A donor in a prolate valley and a magnetic field

The masses along x, y and z are 1, 1 and 20. In effective atomic units H = ½(p_x + A_x)² + ½(p_y + A_y)² + 0.025p_z² − 1/r, with A = ½(−y, x, 0) for a field B = 1. Enclose E, the lowest level with L_z = m = −1 and even parity under z → −z, in the 3D continuum.

Bounds are rounded outwards (lower ones down, upper ones up). Gaps and percentages come from the printed numbers.

Without the attraction the spectrum starts at E₀ = 0.5, the lowest Landau level.

Lowering every inverse mass to 0.05 and dropping the harmonic term leaves a Coulomb level with n = 2, so E ≥ −1/(2·0.05·2²) − 0.5 ≥ −3.0000. The kinetic energy contains 0.025(p_x² + p_y² + p_z²) and 0.475(p_x² + p_y²). Each can take part of the charge, as a Coulomb problem in 3 and 2 dimensions with n ≥ 2 and 3/2. Shares in the ratio 0.2 : 2.1375 give E ≥ −1/4.675 − 0.5 ≥ −0.7140. From above, the trial function r e^(−λr) with nℓ = 2p has ⟨H⟩ = 0.405λ² − 0.5λ − 0.5 + 0.75/λ², and λ = 1.4 gives E ≤ −0.0235.

To prove E ≥ ε, show that H − ε has no negative eigenvalue. For a share t of the kinetic energy, write H − ε = [t(p² + λ²)/2 − 1/r] + W. The bracket is diagonal in the Sturmians, which are Coulomb functions with the common exponent λ and ⟨1/r⟩ = 1. Its entries are tλn − 1, with n = radial nodes + ℓ + 1, so only the first few are negative. W is a sum of squares ‖Xψ‖². Projecting each Xψ on a few Sturmians can only lower it, and leaves a finite matrix (Bazley–Fox).

Take t = 0.05, λ = 5.9 and ε = −0.4203, so that W = 0.475|p_x − ip_y − ½i(x − iy)|² + 0.00625(x² + y²) + 0.00005 in this sector, where |X|² means X†X. Drop the last term, which is positive. Let c₁ to c₈ be ψ's coefficients on (nℓ) = 2p, 3p, 4p, 4f, 5p, 5f, 6p, 6f. The bracket is nonnegative on all others, and on these it gives
  −0.41c₁² − 0.115c₂² + 0.18c₃² + 0.18c₄² + 0.475c₅² + 0.475c₆² + 0.77c₇² + 0.77c₈².
Projected on n ≤ 4, the term in |p_x − ip_y − ½i(x − iy)|² adds
  3.955(c₁ + 0.4430c₂ − 0.3269c₃ + 0.4165c₄ − 0.1997c₅ + 0.1524c₆ + 0.006881c₇ − 0.004505c₈)²
  + 3.573(c₂ + 0.1234c₃ − 0.03063c₄ − 0.5587c₅ + 0.4279c₆ + 0.01833c₇ − 0.01200c₈)².
The term in x² + y² adds
  3.652e-4(c₁ − (3/2)c₂ + (3√10/10)c₃ − (2√15/15)c₄ − (√5/10)c₅ + (√30/30)c₆)²
  + 6.391e-4(c₂ − (3√10/5)c₃ + (8√15/105)c₄ + 1.342c₅ − 0.5738c₆ − 0.3381c₇ + 0.2213c₈)²
  + 3.347e-4(c₃ − 1.607c₅ + 0.6803c₇)²
  + 3.826e-4(c₄ − 0.9321c₆ + 0.2727c₈)²
  + 4.841e-5(c₅ − 0.7559c₇)²
  + 2.241e-4(c₆ − 0.4714c₈)².
The sum has the diagonal 3.55, 4.24, 0.660, 0.870, 1.75, 1.22, 0.772, 0.771. Eliminating c₈ down to c₁ gives the pivots 0.771, 0.772, 1.22, 0.971, 0.825, 0.292, 0.677, 0.055. With no negative pivots, E ≥ −0.4203.

Now every square is projected on n ≤ N + 1 and ℓ ≤ max ℓ + 1. The upper bound is Rayleigh–Ritz's on n ≤ N, with its own λ, and both are checked in interval arithmetic.
N | max ℓ | functions | λ | t | lower | upper | gap/binding | seconds, given λ
2 | 1 | 1 | 6.5 | 0.049 | −0.69 | −0.023 | 1.1 | 0.05
3 | 2 | 2 | 5.5 | 0.049 | −0.41 | −0.065 | 0.56 | 0.05
4 | 3 | 4 | 4.5 | 0.049 | −0.166 | −0.095 | 0.12 | 0.06
6 | 5 | 9 | 4 | 0.049 | −0.1204 | −0.1122 | 0.013 | 0.07
8 | 7 | 16 | 4 | 0.049 | −0.11716 | −0.1156 | 0.0025 | 0.06
11 | 10 | 30 | 5 | 0.045 | −0.116706 | −0.11640 | 5.0e-4 | 0.06
15 | 14 | 56 | 5 | 0.045 | −0.1166509 | −0.116633 | 2.9e-5 | 0.07
21 | 18 | 108 | 6 | 0.032 | −0.11664755 | −0.11664652 | 1.7e-6 | 0.09
29 | 22 | 198 | 8 | 0.018 | −0.116647320 | −0.116647252 | 1.1e-7 | 0.2
The binding energy obeys 0.616647252 ≤ E₀ − E ≤ 0.616647320, and relative gaps use its lower end. The earlier lower bounds fall short of the best upper one by 468% (heaviest mass), 96.9% (split charge) and 49% (the worked projection).

At N = 15 and ε = −0.1166509, W = 0.4775|p_x − ip_y − ½i(x − iy)|² + 0.005625(x² + y²) + 0.0025p_z² + 0.0091509. Without the term in |p_x − ip_y − ½i(x − iy)|², the bound is −2.3; without x² + y², the bound is −0.134; without p_z², the bound is −0.1202.

Keeping only the lowest angular momenta, at N = 15 and the same λ, with t searched afresh:
max ℓ | its weight in ψ at N = 29 (uncertified) | lower | upper
1 | 0.8472 | −1.4 | −0.07
3 | 0.1285 | −0.129 | −0.104
5 | 0.0203 | −0.1181 | −0.1131
7 | 0.0033 | −0.11689 | −0.11572
9 | 5.5e-4 | −0.116695 | −0.11641

The best Ritz function's moments (uncertified), with the first trial's in brackets, are ⟨1/r⟩ ≈ 0.712 (0.700), ⟨x² + y²⟩ ≈ 2.96 (3.06), ⟨z²⟩ ≈ 0.188 (0.765), ⟨p_x² + p_y²⟩ ≈ 1.38 (1.57) and ⟨p_z²⟩ ≈ 1.37 (0.392).

Varying B:
B | E₀ | binding at least | at most
0.3 | 0.15 | 0.38132 | 0.38133
0.7 | 0.35 | 0.53135 | 0.53136
1 | 0.5 | 0.61664 | 0.61665
1.4 | 0.7 | 0.71197 | 0.71199

The sector's lowest level of H + gp_z² is concave in g, and its slope is the mean ⟨p_z²⟩. So the chords between lower bounds at ±g and E ≤ −0.116647252 enclose that mean.
g | lower at g | lower at −g | mean ≥ | ≤
0.007 | −0.107858580 | −0.127288036 | 1.25 | 1.53
0.0008 | −0.115564730 | −0.117753434 | 1.353 | 1.383
0.00008 | −0.116538023 | −0.116756853 | 1.3653 | 1.3701